A waveguide of width 3 with one bulge

x | 0 | 1 | 3 | 6 | 12 | 18
ceiling | 3 | 5 | 4 | 0 | 3 | 4
floor | 0 | −1 | 0 | −1 | 0 | 1

Two hard walls run straight between these heights, and level beyond them. Bound the eigenvalues λₙ of −∇² below the continuum.

Bounds are rounded outwards (lower ones down, upper ones up). Gaps and percentages come from the printed numbers.

The continuum's edge is π²/9 = 1.096623. A cross-section of width w costs at least V = π²/w², so the lowest level of −f″ + Vf is a lower bound. Trial states f(x) times the local transverse ground state instead see W = V + (π²(a² + ab + b²)/3 + (a − b)²/4)/w², where a and b are the floor's and ceiling's slopes. So every level of −f″ + Wf is an upper bound (Born–Huang).

x | w | a, b | Ww²
0 to 1 | 3 to 6 | −1, 2 | 2π² + 9/4 = 21.99
1 to 3 | 6 to 4 | 1/2, −1/2 | 13π²/12 + 1/4 = 10.94
3 to 6 | 4 to 1 | −1/3, −4/3 | 16π²/9 + 1/4 = 17.80
6 to 12 | 1 to 3 | 1/6, 1/2 | 121π²/108 + 1/36 = 11.09
12 to 18 | 3 | 1/6, 1/6 | 37π²/36 = 10.14

At the energy edge − κ², the solution that decays on the left starts with f′/f = κ. By Sturm, a level lies lower exactly if f has a node or ends with f′/f < −κ. In unit steps, integrate with each step's least V at κ = 0.71, and with its largest W at κ = 0. The integration carries unrounded values.

to x | w there | least V | f′/f | largest W | f′/f
1 | 6 | 0.274 | 0.196 | 2.443 | 0.953
2 | 5 | 0.274 | −0.132 | 0.438 | 0.043
3 | 4 | 0.395 | −0.400 | 0.684 | −0.416
4 | 3 | 0.617 | −0.623 | 1.977 | 0.405
5 | 2 | 1.097 | −0.408 | 4.449 | 1.772
6 | 1 | 2.467 | 1.077 | 17.796 | 4.1
7 | 4/3 | 5.552 | 2.209 | 11.085 | 3.162
8 | 5/3 | 3.553 | 1.734 | 6.236 | 2.275
9 | 2 | 2.467 | 1.390 | 3.991 | 1.718
10 | 7/3 | 1.813 | 1.133 | 2.771 | 1.322
11 | 8/3 | 1.388 | 0.928 | 2.036 | 1.013
12 | 3 | 1.097 | 0.757 | 1.559 | 0.752
13 | 3 | 1.097 | 0.721 | 1.127 | 0.448
14 | 3 | 1.097 | 0.713 | 1.127 | 0.331
15 | 3 | 1.097 | 0.711 | 1.127 | 0.272
16 | 3 | 1.097 | 0.710 | 1.127 | 0.238
17 | 3 | 1.097 | 0.710 | 1.127 | 0.217
18 | 3 | 1.097 | 0.710 | 1.127 | 0.204

The first ends above −0.71 with no node, so no level is below 0.5925. The second fails to show binding. These and finer steps give these levels, where with V only the first is a bound:

step | levels with V | with W
1 | 0.6047 | unbound
1/4 | 0.6804 | 0.9810
1/32 | 0.7103 | 0.9270

Cutting off a lead 1.5 widths down with a Robin wall of coefficient κ leaves a tail that costs at least its threshold minus κ². So λₙ is at least the smaller of that and the cut region's n-th level, which finite elements bound by Lehmann–Goerisch. The same functions, with tails that decay at the rate κ, give upper bounds. Binding is the edge minus the upper bound.

n | κ | lower | upper | binding/edge | gap/binding
1 | 0.5103 | 0.836059 | 0.836068 | 23.8% | 0.0035%

Neumann cuts at x = 0 and 18 leave level 2 at or above 1.164, so exactly one level lies below the edge. Of the binding energy of λ₁, in steps of 1/32, V gives 148%, and W gives 65%.